The lowest band of a two-dimensional electron in a reversing magnetic field

H = −∂²/∂x² + (−i∂/∂y − A(x))² acts in the continuum plane. The field B = A′ is −2 for x < 0, 1 for 0 < x < 0.5, 0 for 0.5 < x < 1 and 1 for x > 1, and A(0) = 0. Enclose E, the bottom of the spectrum.

Bounds are rounded outwards (lower ones down, upper ones up), and the least values of G and the parabolas' minima are rounded down. Gaps come from the printed numbers.

Here A = −2x, x, 0.5 and x − 0.5 in turn. For ψ = e^(iky)f(x), the potential for f is (A − k)², with lowest level E(k). The commutator of the two velocities gives H ≥ −B ≥ −1. Dropping the field altogether gives 0.

From above, take f = 21 + 8x − 4x² on −1.5 < x < 3.5, and 0 elsewhere.
x | ∫f² | ∫f′² | ∫Af² | ∫A²f²
−1.5 to 0 | 1359/5 | 312 | 4563/20 | 10287/35
0 to 0.5 | 3859/15 | 56/3 | 8057/120 | 9587/420
0.5 to 1 | 4564/15 | 8/3 | 2282/15 | 1141/15
1 to 3.5 | 2500/3 | 1000/3 | 25625/24 | 269375/168
The best k is ⟨A⟩ ≈ 0.90908, with energy 0.4000 + 1.1977 − 0.8264, so E ≤ 0.772.

At k = 0.8, for any continuous F, expanding ∫(f′ + Ff)² ≥ 0 bounds E(k) by the least of G = F′ − F² + (A − 0.8)².
x | F | G | least
below −1 | 0.04 + 1.6x | 2.2384 + 3.072x + 1.44x² | 0.600
−1 to −0.75 | 1.56x | 2.2 + 3.2x + 1.5664x² | 0.566
−0.75 to −0.5 | −0.09 + 1.44x | 2.0719 + 3.4592x + 1.9264x² | 0.561
−0.5 to −0.25 | −0.23 + 1.16x | 1.7471 + 3.7336x + 2.6544x² | 0.543
−0.25 to 0 | −0.33 + 0.76x | 1.2911 + 3.7016x + 3.4224x² | 0.579
0 to 0.25 | −0.33 + 0.32x | 0.8511 − 1.3888x + 0.8976x² | 0.560
0.25 to 0.5 | −0.37 + 0.48x | 0.9831 − 1.2448x + 0.7696x² | 0.553
0.5 to 0.75 | −0.37 + 0.48x | 0.4331 + 0.3552x − 0.2304x² | 0.553
0.75 to 1 | −0.37 + 0.48x | 0.4331 + 0.3552x − 0.2304x² | 0.557
1 to 1.25 | −0.53 + 0.64x | 2.0491 − 1.9216x + 0.5904x² | 0.569
1.25 to 1.5 | −0.63 + 0.72x | 2.0131 − 1.6928x + 0.4816x² | 0.557
1.5 to 1.75 | −0.69 + 0.76x | 1.9739 − 1.5512x + 0.4224x² | 0.552
1.75 to 2 | −0.69 + 0.76x | 1.9739 − 1.5512x + 0.4224x² | 0.549
2 to 2.25 | −0.69 + 0.76x | 1.9739 − 1.5512x + 0.4224x² | 0.561
2.25 to 2.5 | −0.51 + 0.68x | 2.1099 − 1.9064x + 0.5376x² | 0.542
above 2.5 | −1.31 + x | 0.9739 + 0.02x | 1.023
So E(0.8) ≥ 0.542, against an uncertified estimate of 0.646.

Outside −4 ≤ k ≤ 4.5, |A − k| ≥ 4 for 0 ≤ x ≤ 1. Any zero of A − k then has 2.5 magnetic lengths of uniform field on each side. Cut out with Neumann ends, that oscillator starts above 0.98|B|, and the potential is higher everywhere else, so E(k) ≥ 0.98. In between, E(k) − k² is a minimum of functions linear in k, so it's concave and lies above its chords. Fine step potentials bound E(k) at each node:
k | E(k) ≥ | parabola below E back to the last node (rounded) | its minimum
−4 | 20.719 | – | –
0 | 1.065 | k² − 0.9135k + 1.0650 | 1.065 at 0
0.7 | 0.646 | k² − 1.2986k + 1.0650 | 0.643 at 0.65
0.8 | 0.645 | k² − 1.5100k + 1.2130 | 0.642 at 0.76
1 | 0.678 | k² − 1.6350k + 1.3130 | 0.644 at 0.82
1.2 | 0.744 | k² − 1.8700k + 1.5480 | 0.678 at 1
1.8 | 0.948 | k² − 2.6600k + 2.4960 | 0.727 at 1.33
2.7 | 0.998 | k² − 4.4444k + 5.7080 | 0.769 at 2.22
3.6 | 0.999 | k² − 6.2989k + 10.7150 | 0.795 at 3.15
4.5 | 0.999 | k² − 8.1000k + 17.1990 | 0.796 at 4.05
The weakest stretch, 0.7 to 0.8, gives E ≥ 0.642.

Finite elements at k = 0.757 give E ≤ 0.644585. Adding nodes where the bound is weakest, with each E(k) bounded to five places:
nodes | weakest k | lower | gap/max abs(B) | seconds
2 | 1.41 | −8.6 | 4.6 | 0.9
4 | 1.76 | 0.10 | 0.27 | 2
7 | 0.69 | 0.584 | 0.030 | 2
11 | 0.65 | 0.64407 | 2.6e-4 | 4
13 | 0.77 | 0.644494 | 4.6e-5 | 4
With 13 nodes, the parabolas stay above the unrounded upper bound outside [0.7, 0.8], so any minimizing k lies there.

At k = 0.757, ⟨x⟩ ≈ 0.77, ⟨(A − k)²⟩ ≈ 0.275 and E″ ≈ 1.3, and the regions hold 0.1901, 0.1885, 0.2244 and 0.3970 of the state (uncertified). The band dips at least 0.355 below the bulk Landau level 1.